Quantum Max Cut on an octagonal bipyramid, with weights

On 10 qubits, hᵢⱼ = (1 − SWAPᵢⱼ)/2 projects on a singlet. Bound the top eigenvalue λ of Σ w hᵢⱼ over the 24 edges:
w = 3 on 1–10, 2–9, 3–10, 4–9, 5–10, 6–9, 7–10, 8–9
w = 2 on 1–2, 1–8, 2–3, 3–4, 4–5, 5–6, 6–7, 7–8
w = 1 on 1–9, 2–10, 3–9, 4–10, 5–9, 6–10, 7–9, 8–10

Bounds are rounded outwards (lower ones down, upper ones up). Percentages come from the printed bounds, and the share of λ that the matching achieves is rounded down.

Any state's score bounds λ from below. A maximum cut, {1,3,5,7,9} | {2,4,6,8,10}, misses 1–9, 2–10, 3–9, 4–10, 5–9, 6–10, 7–9, 8–10, and scores 40/2 as a product state. Singlets on the matching 1–2, 3–10, 4–5, 6–9, 7–8 leave 1/4 on the other edges, and score 12 + 36/4 = 21.

From above, a star of d edges has Σh ≤ (d+1)/2, so the positive parts of 2⟨h⟩ − 1 form a fractional matching. Its dual, yᵢ + yⱼ ≥ w with y = 3 on {9}, 2 on {1,3,5,7} and 1 on {10} (0 elsewhere), gives λ ≤ (48 + 12)/2 = 30.

Squares of Hermitian operators are nonnegative, and expand by h² = h and {hᵢⱼ, hᵢₖ} = (hᵢⱼ + hᵢₖ − hⱼₖ)/2. Images are under the 16 symmetries generated by (2 8)(3 7)(4 6) and (1 2 3 4 5 6 7 8)(9 10).
  (4 − 2(h₁,₂ + h₁,₈ + h₁,₁₀) − h₁,₉)² = 16 − 7(h₁,₂ + h₁,₈ + h₁,₁₀) − 4h₁,₉ − 2(h₂,₈ + h₂,₁₀ + h₈,₁₀) − (h₂,₉ + h₈,₉ + h₉,₁₀), weight 10, 8 images
  (6 − 3(h₁,₂ + h₁,₈ + h₁,₁₀) − h₁,₉)² = 36 − 16.5(h₁,₂ + h₁,₈ + h₁,₁₀) − 6.5h₁,₉ − 4.5(h₂,₈ + h₂,₁₀ + h₈,₁₀) − 1.5(h₂,₉ + h₈,₉ + h₉,₁₀), weight 10, 8 images
  (5 − 2(h₁,₁₀ + h₃,₁₀ + h₅,₁₀ + h₇,₁₀))² = 25 − 10(h₁,₁₀ + h₃,₁₀ + h₅,₁₀ + h₇,₁₀) − 2(h₁,₃ + h₁,₅ + h₁,₇ + h₃,₅ + h₃,₇ + h₅,₇), weight 42, 2 images
The weighted sum is ≥ 0, with constant 8×10×16 + 8×10×36 + 2×42×25 = 6260. Dropping non-edges, each coefficient of −h should reach 235w:
  8 edges like 1–2: 2×10×7 + 2×10×16.5 = 470
  8 edges like 1–9: 10×4 + 2×10×2 + 10×6.5 + 2×10×4.5 = 235
  8 edges like 1–10: 10×7 + 2×10×1 + 10×16.5 + 2×10×1.5 + 42×10 = 705
So λ ≤ 6260/235 < 26.6383.

Diagonalization certifies 25.5109 ≤ λ ≤ 25.5110. Measured from the lower end, the stars are 18% off and these squares 4.4%. At level k of a hierarchy, a semidefinite program finds the best sum of squares of degree-k polynomials in Paulis or swaps:
  Pauli level 1 (7 moments): λ ≤ 36.0001, 41% off
  swap level 1 (63 moments): λ ≤ 25.7314, 0.86% off
  Pauli level 2 (63 moments, 0.1 s): λ ≤ 25.6039, 0.36% off
  swap level 1 plus products of two edges (284 moments, 0.9 s): λ ≤ 25.5110, <0.001% off

Uncertified ⟨h⟩ at swap level 1 (in brackets, the top eigenstate), for one edge of each symmetry class: 0.67 (0.66) on 1–2, 0.06 (0.06) on 1–9, 0.61 (0.61) on 1–10.

Total spin 5 scores 0. For each lower total spin S, the top eigenvalue, and its bound from swap level 1 with ⟨hS²⟩ = S(S+1)⟨h⟩ imposed:
  S = 4, irrep [9,1], dimension 10 − 1 = 9: 10; bound 10.003
  S = 3, irrep [8,2], dimension 45 − 10 = 35: 18.862; bound 18.897
  S = 2, irrep [7,3], dimension 120 − 45 = 75: 21.833; bound 22.144
  S = 1, irrep [6,4], dimension 210 − 120 = 90: 24.221; bound 24.617
  S = 0, irrep [5,5], dimension 252 − 210 = 42: 25.511; bound 25.732
Only S = 0 has a bound reaching λ.

By the printed squares alone, the matching achieves 21/26.6383 ≥ 78.8% of λ.